Ground-state conditions on ⟨ZZ⟩ for the spin-1/2 XXZ model in a field on the trellis lattice with the diagonals of its squares, J = (1, 1, 1, 1), Δ = 1.5, h = 4

Spins 1/2 with Pauli matrices X, Y, Z sit on the infinite trellis lattice with the diagonals of its squares. Its 2D cell has two sites (A1, A2), and A1(1,0) is A1 shifted by (1,0) cells. Each cell's seven bonds form four symmetry classes:
class 1, J₁ = 1: A1–A1(1,0), A2–A2(1,0) (making chains)
class 2, J₂ = 1: A1–A2(0,−1), A1–A2(1,−1) (making chains)
class 3, J₃ = 1: A1–A2 (making dimers)
class 4, J₄ = 1: A1–A2(1,0), A1–A2(−1,0) (diagonals, making chains)
H = Σ J (XᵢXⱼ + YᵢYⱼ + Δ ZᵢZⱼ) − h Σ Zᵢ counts each bond once, with Δ = 1.5 and h = 4. Bound z₂, the mean of ⟨ZZ⟩ over the class-2 bonds, from both sides, for every periodic state that has the least energy per site, e.

Bounds and ranges are rounded outwards (lower ends down, upper ends up), and a tiny safety margin can shift even round values. Widths and percentages come from the printed numbers.

Let t₁, t₂, t₃, t₄ be the means of ⟨XX + YY⟩ over each class, z₁, z₂, z₃, z₄ those of ⟨ZZ⟩ over each class and m that of ⟨Z⟩ over the sites. Then e = t₁ + t₂ + 0.5 t₃ + t₄ + 1.5 z₁ + 1.5 z₂ + 0.75 z₃ + 1.5 z₄ − 4m. Averaged over spin rotations about z, a bond has ⟨XX⟩ = ⟨YY⟩ = t/2. A ground state is stationary, ⟨[H, O]⟩ = 0 for any local O. It is also stable, ⟨P†[H, P]⟩ ≥ 0, as no local operator P can lower its energy (Bratteli–Kishimoto–Robinson). Both conditions are linear in the state, so they survive averaging over symmetries.

Call A1 site 0 and its neighbours A1(1,0), A1(−1,0), A2(0,−1), A2(1,−1), A2, A2(1,0), A2(−1,0) sites 1 to 7. Then
  [H, X₀]/2i = −4Y₀ + 1.5 Y₀Z₁ + 1.5 Y₀Z₂ + 1.5 Y₀Z₃ + 1.5 Y₀Z₄ + 1.5 Y₀Z₅ + 1.5 Y₀Z₆ + 1.5 Y₀Z₇ − Z₀Y₁ − Z₀Y₂ − Z₀Y₃ − Z₀Y₄ − Z₀Y₅ − Z₀Y₆ − Z₀Y₇
  [H, Y₀]/2i = 4X₀ − 1.5 X₀Z₁ − 1.5 X₀Z₂ − 1.5 X₀Z₃ − 1.5 X₀Z₄ − 1.5 X₀Z₅ − 1.5 X₀Z₆ − 1.5 X₀Z₇ + Z₀X₁ + Z₀X₂ + Z₀X₃ + Z₀X₄ + Z₀X₅ + Z₀X₆ + Z₀X₇
For P = aX₀ + ibY₀, stability reads a²(4m − 3z₁ − 3z₂ − 1.5 z₃ − 3z₄ − t₁ − t₂ − 0.5 t₃ − t₄) + 2ab(−4 + 10.5 m) + b²(4m − 3z₁ − 3z₂ − 1.5 z₃ − 3z₄ − t₁ − t₂ − 0.5 t₃ − t₄) ≥ 0 for all real a and b. In particular a = ±b gives 29m − 6z₁ − 6z₂ − 3z₃ − 6z₄ − 2t₁ − 2t₂ − t₃ − 2t₄ − 8 ≥ 0 and −13m − 6z₁ − 6z₂ − 3z₃ − 6z₄ − 2t₁ − 2t₂ − t₃ − 2t₄ + 8 ≥ 0.

Any state bounds e from above. These repeat a unit along the given cell vectors, perhaps with commuting or disjoint gates on top, so that interval arithmetic can evaluate them on the infinite lattice.
optimized unit | repeated by | e ≤
four unentangled spins | (2,0) (1,−1) | −2.4083
four spins with 14 commuting gates exp(−iθSᶻSᶻ), one a bond, in local axes | (2,0) (1,−1) | −2.9232
one 16-site cluster | (3,1) (2,−2) | −2.9001
one 16-site cluster joined by three 4-site gates | (4,0) (1,−2) | −3.0181

The matrix ⟨P†Q⟩ over any list of operators is positive semidefinite in every state. A ground state averaged over symmetries keeps its energy, so entries can be equated under translations and 4 point operations, and many vanish or coincide by spin symmetries and time reversal. Optimizing over the remaining entries, or moments, is a semidefinite program, whose dual certificate is verified in interval arithmetic. The list is centred on A1, with 1 included, and reach is the sum of an operator's sites' distances from the centre, in bonds. This positivity uses X, Y, Z to reach 1 (24); H's own bond strings to reach 2 (48); other Pauli strings on bonds to reach 1 (42); products of spins two steps apart to reach 2 (234). Stability uses X, Y, Z to reach 1 (24); bond strings to reach 1 (63). The equations come from those short products O of two listed operators whose commutator needs no new moment. Each row minimizes and maximizes z₂, and also e where no trial energy is assumed.
row | constraints | moments | equations | z₂ | width, of the possible 2 | e | seconds for z₂
1 | positivity, and e at most the unentangled state's | 1469 | 0 | −0.997 to 0.422 | 71% | ≥ −3.6382 | 5
2 | positivity, and e at most the best trial state's | 1469 | 0 | −0.858 to 0.203 | 53% | ≥ −3.6382 | 5
3 | positivity and stationarity, with no trial state | 1469 | 23 | −1.000 to 1.000 | 100% | −3.6372 to 9.2501 | 4
4 | row 3, and stability for P on one site | 1469 | 23 | −1.000 to 0.692 | 85% | −3.6372 to −0.7618 | 4
5 | row 3, and stability for sums of one-site operators | 1469 | 23 | −0.926 to 0.544 | 74% | −3.6372 to −0.8246 | 4
6 | row 5, with bond strings in those sums | 1469 | 23 | −0.874 to 0.370 | 62% | −3.6356 to −1.5613 | 4
7 | row 6 without stationarity | 1469 | 0 | −0.880 to 0.371 | 63% | −3.6375 to −1.5612 | 5
8 | row 6, and e at most the best trial state's | 1469 | 23 | −0.840 to 0.202 | 52% | ≥ −3.6356 | 6
9 | row 8 with longer lists | 3481 | 115 | −0.816 to 0.175 | 50% | ≥ −3.5737 | 61

Row 9 takes X, Y, Z to reach 2 (66); H's own bond strings to reach 3 (120); other Pauli strings on bonds to reach 2 (96) for positivity and X, Y, Z to reach 2 (66) for stability. The trial energy alone (row 2) leaves a window of 1.061, stability and stationarity alone (row 6) leave 1.244, and together (row 8) they leave 1.042. With no wavefunction at all, the conditions prove e ≤ −1.5613, which is weaker than even the unentangled state.

The rows' certificates aren't printed. Row 9 gives the best lower bound on e, and a trial state the best upper one. So −3.5737 ≤ e ≤ −3.0181, which is 0.6098 to 1.1654 below the unentangled state's −2.4083. Diagonalizing 16 sites with periods (4,0) (1,−2) gives an uncertified −3.2616.
The result is −0.816 ≤ z₂ ≤ 0.175, from row 9. The unentangled state has −0.122, and the best trial state has −0.158. Row 8 also bounds other symmetry-averaged means:
mean | proved range
t₁ | −1.279 to 0.969
t₂ | −1.198 to 0.287
t₃ | −1.457 to 1.237
XX on A1–A2(−1,−1) (2 steps apart) | −0.481 to 0.514
XX on A1–A1(0,1) (2 steps apart) | −0.222 to 0.469
XX on A1–A2(−2,−1) (3 steps apart) | −0.874 to 0.837

At other fields, row 6 needs no trial state to give:
h | z₂ | e | width of e's range, relative to its lower end
1 | −0.887 to 0.326 | −3.2514 to −0.9900 | 70%
2 | −0.886 to 0.335 | −3.3295 to −1.0976 | 67%
3 | −0.884 to 0.349 | −3.4567 to −1.2871 | 63%
5 | −0.795 to 0.398 | −3.8671 to −1.9216 | 50%
6 | −0.686 to 0.432 | −4.1521 to −2.3651 | 43%
8 | −0.479 to 0.525 | −4.8867 to −3.5103 | 28%